Is there a gap in a qubit chain with the moves 001 ↔ 100 and 011 ↔ 101?

Each site of an infinite chain has the states |0⟩, |1⟩, and H = Σhᵢ, where hᵢ acts on 3 consecutive sites as 3P₁ + P₂ + 2P₃, with orthogonal projectors on
P₁: 2|001⟩ − |100⟩
P₂: |011⟩ − 2|101⟩
P₃: the span of |010⟩, |110⟩, |111⟩
Bound Δ, the infimum of the positive spectrum over all finite defects and domain walls between zero-energy states.

All bounds are rounded outwards (lower ones down, upper ones up). The percentage width comes from the printed bounds, as does the percentage after “at least”, which is rounded down.

The moves conserve the count N(1). Up to period 3, the repeating pattern on which no term acts is 0.

Upper bounds. H maps a finite defect in such patterns only to other shapes and positions of it, and any positive level among these is at least Δ (z is the Bloch phase per step, tried at ±1). A search of hundreds of defects for low levels gave this example:
- …000 1 000… only hops, in steps of 2. On it 5H = 25 − 6z − 6z⁻¹. At z = 1 this is 13/5.

On 4 sites, h₁+h₂ splits the strings on which it acts into connected classes:
0001 0100: [[12,−6], [−6,13]]/5, characteristic polynomial 5x² − 25x + 24, eigenvalues (25 − √145)/10, (25 + √145)/10
0010 1000: [[22,−6], [−6,3]]/5, characteristic polynomial 5x² − 25x + 6, eigenvalues (25 − √505)/10, (25 + √505)/10
0011 0101 1001 1100: [[13,−2,−6,0], [−2,14,0,0], [−6,0,15,−6], [0,0,−6,13]]/5, characteristic polynomial (x − 3)(25x³ − 200x² + 457x − 290), eigenvalues 1.06, 2.41, 3, 4.53
0110 1010: [[11,−2], [−2,14]]/5, eigenvalues 2, 3
0111 1011 1101: [[11,−2,0], [−2,5,−2], [0,−2,14]]/5, characteristic polynomial 25x³ − 150x² + 271x − 134, eigenvalues 0.805, 2.30, 2.90
1110 (and 1 more with this spectrum): 4

On 5 sites, h₁+h₂+h₃ has these lowest classes:
00001 00100 10000: [[12,−6,0], [−6,25,−6], [0,−6,3]]/5, characteristic polynomial 25x³ − 200x² + 339x − 72, eigenvalues 0.247, 2.04, 5.72
00010 01000: [[22,−6], [−6,13]]/5, eigenvalues 2, 5
00011 00101 01001 01100 10001 10100: [[13,−2,−6,0,0,0], [−2,26,0,0,−6,0], [−6,0,25,−6,0,0], [0,0,−6,14,0,−2], [0,−6,0,0,15,−6], [0,0,0,−2,−6,17]]/5, eigenvalues 1.54, 1.94, 2.62, 4.12, …
00110 01010 10010 11000: [[23,−2,−6,0], [−2,24,0,0], [−6,0,25,−6], [0,0,−6,13]]/5, characteristic polynomial 125x⁴ − 2125x³ + 12935x² − 33075x + 29428, eigenvalues 2.01, 3.82, 4.87, 6.30
00111 01011 01101 10011 10101 11001 11100: [[23,−2,0,−6,0,0,0], [−2,15,−2,0,0,0,0], [0,−2,15,0,−2,0,0], [−6,0,0,16,−2,−6,0], [0,0,−2,−2,18,0,0], [0,0,0,−6,0,25,−6], [0,0,0,0,0,−6,23]]/5, eigenvalues 1.93, 2.55, 3.18, 3.73, …
01111 10111 11011 11101: [[21,−2,0,0], [−2,15,−2,0], [0,−2,15,−2], [0,0,−2,24]]/5, characteristic polynomial 25x⁴ − 375x³ + 2067x² − 4953x + 4348, eigenvalues 2.52, 3.26, 4.33, 4.89

A short certificate, checked exactly, is M = 0.15{h₁,h₂} + 0.64{h₂,h₃} + 0.21{h₃,h₄} + 0.64{h₁,h₃} + 0.36{h₂,h₄} + {h₁,h₄} + ΣᵢΣ_P aᵢ(P) g(P) Pᵢ ≥ 0, where h = Σg(P) P:
projector | g | a₁, a₂, a₃, a₄ | g − Σa
P₁ | 3 | 0.43, −1.1, 0.75, 0.53 | 2.39
P₂ | 1 | −0.3, 0.4, −3.3, 1.81 | 2.39
P₃ | 2 | 0.28, 0.32, −0.75, −0.24 | 2.39
The anticommutators have total weight 1 at each distance up to 3, as in H², and farther terms commute and have products ≥ 0. So the translates of M add up to at most H² − 2.39H, and Δ ≥ 2.39.

Lower bounds. Let εₘ be the least nonzero level of m consecutive terms with open ends. Terms more than 2 apart commute, so their products are ≥ 0, and ‖h‖ ≤ 3. Squaring the block and adding its translates, as Knabe did, then gives Δ ≥ (mεₘ − 2² × 3)/(m − 2), which no length below makes positive. More flexibly, a semidefinite program makes Σᵢⱼhᵢhⱼ/(m − |i − j|) − γΣhᵢ/m + Y⊗1 − 1⊗Y ≥ 0 on the block, where Y acts on the excited states of m − 1 terms, within each class of strings that they connect. Over all translates Y cancels and only distant products are missing, so H² ≥ γH and Δ ≥ γ.
m | largest matrix | εₘ ≥ | in the class of | unknowns in Y | γ | seconds
3 | 7 | 0.2473 | 00001 | 27 | 2.59999 | 0.06
4 | 13 | 0.2712 | 000010 | – | not run | 0.01
5 | 24 | 0.2707 | 0000001 | – | not run | 0.02
6 | 46 | 0.2726 | 00000010 | – | not run | 0.02
7 | 86 | 0.2725 | 000000001 | – | not run | 0.04
8 | 166 | 0.2727 | 0000000010 | – | not run | 0.09
9 | 314 | 0.2727 | 00000000001 | – | not run | 0.3

What mattered at m = 3. Each version of that inequality is limited by a worst block state (uncertified), whose products at distance 0, 1, … add up to about the best γ, in units of its energy. With Y = 0 it has 55, 28, 17% of its energy on successive terms, whereas Y forces equal shares.
version | % of its energy in the leading parts of h | products by distance | γ
Y = 0 | P₁: 72, P₃: 28 | 2.725, −1.842, −2.227 | none
full | P₃: 77, P₁: 23 | 2.231, 0.923, −0.554 | 2.59999

So 2.59999 ≤ Δ ≤ 13/5, a width of under 0.001% of the upper bound. The level ε₉ ≤ 0.2728, with 42, 51, 3, 4, <1, <1, ≈0, ≈0, ≈0% of its energy on successive terms, lies at least 89% below Δ: the ends put it inside the bulk gap.